Whole electrons as constraints: SeH as its bond stretches, (5e, 6o)

The bond length is set to r = 1.47, 2.9, 3.7 and 4.7 Å. At each point H is the Coulomb Hamiltonian of 5 electrons in the 6 active orbitals of a ²B₂ CASSCF/cc-pVTZ solution, with 15 inner orbitals (8 a₁, 1 a₂, 3 b₁, 3 b₂) kept full. This finite model is defined by its integrals in double precision, and its lower bounds say nothing about the continuum.

The active orbitals are rotated to diagonalize their Löwdin population on one side of the bond, A (Se), assigned to A if that exceeds ½, and made natural within each side. At 4.7 Å, A has orbitals 1, 2, 3, 4 and 5 of these (C2v labels), where outer means beyond the valence shells:
1 (b₁): Se 4pπ
2 (a₁): Se 4pσ
3 (b₂): Se 4pπ
4 (a₁): outer Se d
5 (a₂): outer Se dδ
6 (a₁): H 1sσ

E(r) is H's lowest doublet eigenvalue, in millihartree (mEh) from −2400.483 hartree, and the stretching energy is E(4.7 Å) − E(1.47 Å). Do the density-matrix lower bounds share out fractions of an electron, and what does it buy to forbid that?

Energy bounds are rounded outwards (lower ones down, upper ones up). The gaps and percentages that follow come from the printed numbers.

⟨H⟩ is linear in the one- and two-electron density matrices (the moments), so its minimum under conditions that every state obeys is a lower bound, here certified in interval arithmetic. The minimizing moments are called the optimum. With annihilators a, occupations n = a†a and their total N, ⟨B†B⟩ ≥ 0 for any linear combination B of monomials aa (D), a†a† (Q) or a†a (G). For aaa (T1) or a†aa (T2), the three-electron terms cancel in ⟨B†B + BB†⟩ ≥ 0. With S_z = S = 1/2, the sum rules are ⟨X(N↑ − 3)⟩ = ⟨X(N↓ − 2)⟩ = ⟨XS₊⟩ = 0 for X = 1 or a†a.

A count K, meaning a sum of occupations with integer coefficients, has integer eigenvalues, so ⟨(K − j)(K − j − 1)⟩ ≥ 0 for every whole j. This cut is linear in the moments. It says that if ⟨K⟩ has the fractional part f, then K's variance is at least f(1 − f), where G only asks for 0.

Full CI gives a numerically exact trial state Ψ, and a stretching energy of 101.685 mEh. Each lower bound below is followed by its gap to the trial energy, as a share of that. N_A counts the active electrons on A, and is listed by its mean and variance (rounded and uncertified).
r | E ≤ | N_A in Ψ | E ≥ by DQG | its N_A | E ≥ by DQG+T1+T2 | its N_A
1.47 Å | −0.068 | 4.129, 0.378 | −1.782 (1.7%) | 4.129, 0.377 | −0.080 (0.012%) | 4.129, 0.378
2.9 Å | 95.925 | 4.008, 0.042 | 94.207 (1.7%) | 4.007, 0.042 | 95.907 (0.018%) | 4.008, 0.042
3.7 Å | 101.146 | 4.001, 0.004 | 99.475 (1.6%) | 4.001, 0.004 | 101.132 (0.014%) | 4.001, 0.004
4.7 Å | 101.617 | 4.000, 0.000 | 99.959 (1.6%) | 4.000, 0.000 | 101.604 (0.013%) | 4.000, 0.000
At 4.7 Å neither optimum clearly breaks the cut for N_A, but other counts can still be too sharp.

At 4.7 Å, Ψ has the leading weights |211001⟩ 0.989, |011201⟩ 0.0042, |110111⟩ 0.0036, |011021⟩ 0.0027 (digits are occupations), and the mean occupations 1.98, 1.00, 1.00, 0.01, 0.01, 1.00. The DQG optimum has 1.92, 1.01, 1.05, 0.01, 0.01, 1.00. A search over coefficients 0 and ±1 now adds, at first one at a time, cuts that are violated by over 0.001 (n with no arrow counts both spins). Each line describes the optimum under the cuts above it, only the first few are shown, and a sum marked ≈ was taken before rounding. From DQG, each line's cut is the best of up to six tried.

From DQG, where E ≥ 99.959:
K = n₃ + n₅↑ has the mean 1.055 and the variance 0.042, below 0.055×0.945 = 0.052 (in Ψ, 1.002 and 0.003). Imposing ⟨(K − 1)(K − 2)⟩ ≥ 0 gives E ≥ 100.076, with 7.1% of the gap closed.
K = n₂ + n₄↓ + n₅↑ has the mean 1.021 and the variance 0.008, below 0.021×0.979 = 0.021 (in Ψ, 1.011 and 0.013). Imposing ⟨(K − 1)(K − 2)⟩ ≥ 0 gives E ≥ 100.178, with 13% of the gap closed so far.
K = n₂ + n₄↓ + n₆ has the mean 2.0126 and the variance 0.0090, below 0.0126×0.9874 = 0.0124 (in Ψ, 2.0056 and 0.0055). Imposing ⟨(K − 2)(K − 3)⟩ ≥ 0 gives E ≥ 100.199, with 14% of the gap closed so far.
K = n₅↑ + n₆↓ − n₅↓ has the mean 0.6767 and the variance 0.2153, below 0.6767×0.3233 = 0.2188 (in Ψ, 0.6687 and 0.2273). Imposing ⟨K(K − 1)⟩ ≥ 0 gives E ≥ 100.206, with 15% of the gap closed so far.
K = n₁↑ + n₄↑ + n₆↑ has the mean 1.3159 and the variance 0.2131, below 0.3159×0.6841 = 0.2161 (in Ψ, 1.3308 and 0.2251). Imposing ⟨(K − 1)(K − 2)⟩ ≥ 0 gives E ≥ 100.215, with 15% of the gap closed so far.

At 2.9 Å, the orbitals are 1 [Se 4pπ, b₁], 2 [Se 4pσ, a₁], 3 [Se 4pπ, b₂], 4 [outer Se d, a₁], 5 [outer Se dδ, a₂] and 6 [H 1sσ, a₁], with the first 5 on A. Ψ has the leading weights |211001⟩ 0.948, |221000⟩ 0.025, |201002⟩ 0.017, |011201⟩ 0.0040, and the mean occupations 1.98, 1.01, 1.00, 0.01, 0.01, 0.99. The DQG optimum has 1.92, 1.01, 1.05, 0.01, 0.01, 0.99.

From DQG, where E ≥ 94.207:
K = n₃ + n₅↑ has the mean 1.0604 and the variance 0.0473, below 0.0604×0.9396 = 0.0568 (in Ψ, 1.0022 and 0.0033). Imposing ⟨(K − 1)(K − 2)⟩ ≥ 0 gives E ≥ 94.335, with 7.5% of the gap closed.
K = n₁ + n₃ + n₄↑ + n₅↓ has the mean 2.9815 and the variance 0.0088, below 0.9815×0.0185 = 0.0182 (in Ψ, 2.9886 and 0.0137). Imposing ⟨(K − 2)(K − 3)⟩ ≥ 0 gives E ≥ 94.378, with 10% of the gap closed so far.
K = n₁↓ + n₂↓ + n₃↓ + n₄↓ + n₅↑ + n₆↓ − n₁↑ − n₄↑ − n₅↓ − n₆↑ has the mean 0.6705 and the variance 0.2142, below 0.6705×0.3295 = 0.2209 (in Ψ, 0.6564 and 0.2337). Imposing ⟨K(K − 1)⟩ ≥ 0 gives E ≥ 94.385, with 10% of the gap closed so far.
K = n₃↑ + n₅↑ − n₅↓ has the mean 0.9032 and the variance 0.0836, below 0.9032×0.0968 = 0.0874 (in Ψ, 0.9002 and 0.0910). Imposing ⟨K(K − 1)⟩ ≥ 0 gives E ≥ 94.408, with 12% of the gap closed so far.
K = n₂ + n₄↑ + n₆ has the mean 2.0112 and the variance 0.0084, below 0.0112×0.9888 = 0.0111 (in Ψ, 2.0066 and 0.0071). Imposing ⟨(K − 2)(K − 3)⟩ ≥ 0 gives E ≥ 94.417, with 12% of the gap closed so far.

The lower bounds after up to 19 such cuts each (at most 12 a round), with the share of each gap that the cut for N_A alone closes, and that all of them close (– if the search found none violated by over 0.001 at the start, or there was no gap):
r | DQG and cuts | N_A alone | all cuts | DQG+T1+T2 and cuts | N_A alone | all cuts
1.47 Å | −1.705 (1.6%) | – | 4.5% | −0.080 (0.012%) | – | –
2.9 Å | 94.424 (1.5%) | – | 13% | 95.907 (0.018%) | – | –
3.7 Å | 99.749 (1.4%) | – | 16% | 101.132 (0.014%) | – | –
4.7 Å | 100.256 (1.3%) | – | 18% | 101.604 (0.013%) | – | –

At 4.7 Å, DQG with cuts (6.7 s, the whole search included) is still looser than DQG+T1+T2 without (1.6 s). In this orbital space the stretching energy is at least 99.959 − (−0.068) = 100.027 mEh by DQG, and at least 101.604 − (−0.068) = 101.672 by DQG+T1+T2.